The best order of 5 unequal inverse-square repellers on a ring

5 classical particles move on a circle of radius 1: 2 of kind A (charge q = 1), 1 of kind B (charge q = 2), 1 of kind C (charge q = 3) and 1 of kind D (charge q = 9). A pair at chord distance r adds qq′/r². Find the order in the ground state, and enclose its energy E₀.

Bounds, including the cost of other orders, are rounded outwards (lower ones down, upper ones up), and the closest rival's energy down and its slack up. Percentages come from the printed bounds.

Clusters first. Each pair is best off diametrically opposite, which gives AA 1 × 0.25, AB 2 × 0.5, AC 2 × 0.75, AD 2 × 2.25, BC 1 × 1.5, BD 1 × 4.5, CD 1 × 6.75. So E₀ ≥ 20. The sum of a triple's three such pair energies has the minimum (certified as below) AAB 1.640 (×1), AAC 2.250 (×1), AAD 5.693 (×1), ABC 3.547 (×2), ABD 8.770 (×2), ACD 11.722 (×2), BCD 16.113 (×1). Each pair lies in 3 triples, and dividing the total by 3 gives E₀ ≥ 24.59. The 5 clusters of 4, divided by 3, give 28.99.

In a fixed cyclic order a pair's angle θ stays between 0 and 2π, and with r = 2 sin(θ/2) its energy has a second derivative of at least (1/8)qq′. Under shifts δ with Σqδ = 0, the pairs' Taylor terms ½ × (1/8)qq′(δ − δ′)² add up to Σqδ², as Σq = 16. So trial angles with net torques G (per radian) bound their whole order by E ≥ E_trial − Σ (1/4)G²/q. Take ABCAD at 0, 54, 125, 187, 274 degrees. For each later particle, a row gives the distance, the pair energy and the torque on that particle, each calculated from the angles.
A₁ | 0.908, 2.42592, 4.7611 | 1.774, 0.95324, 0.4962 | 1.996, 0.25094, −0.0153 | 1.364, 4.83744, −5.1875
B₂ | 1.161, 4.44819, 6.2361 | 1.834, 0.59453, 0.2585 | 1.879, 5.09613, −1.8548
C₃ | 1.03, 2.82737, 4.7055 | 1.927, 7.26914, 2.0159
A₄ | 1.377, 4.74852, 5.0039
particle | G | slack
A₁ | −0.0545 | 0.00074
B₂ | 0.1213 | 0.0018
C₃ | 0.0109 | 9.9×10⁻⁶
A₄ | −0.0552 | 0.00076
D₅ | −0.0225 | 1.4×10⁻⁵
The rows' pair energies sum to 8.46754 + 10.13885 + 10.09651 + 4.74852. The minimum for ABCAD is therefore in [33.4480, 33.4515].

trial for ABCAD | lower | upper | gap/E₀
equal spacing | 13 | 36 | 69%
equilibrium rounded to 5° | 33.16 | 33.48 | 0.96%
equilibrium rounded to 1° | 33.4480 | 33.4515 | 0.010%
equilibrium rounded to 0.1° | 33.45096 | 33.45113 | 0.00051%
Measured from the final upper bound, the cluster bounds leave 40%, 26% and 13%.

The closest rival, ABDAC, taken at 0, 53, 153, 239, 301, has the torques 0.045, 0.101, −0.276, 0.269, −0.139, so it can't go below its energy less its slack, 33.636 − 0.024 = 33.612. Certifying all 6 orders (up to rotation and reflection) at their equilibria, in interval arithmetic, took 0.01 s.
rank | order | spacings, each to the nearest degree | E, at least
1 | ABCAD | 54, 71, 62, 87, 86 | 33.45110
2 | ABDAC | 53, 100, 87, 61, 59 | 33.634
3 | AACBD | 44, 59, 72, 101, 85 | 33.687
4 | ABACD | 53, 52, 59, 110, 85 | 33.872
5 | AABCD | 43, 52, 71, 110, 84 | 33.956
6 | AABDC | 42, 52, 99, 110, 58 | 34.190
The first equilibrium's energy is at most 33.45111. So 33.45110 ≤ E₀ ≤ 33.45111, and the ground state is ABCAD. Any inequivalent order costs at least 0.18 more, about 0.54% of E₀.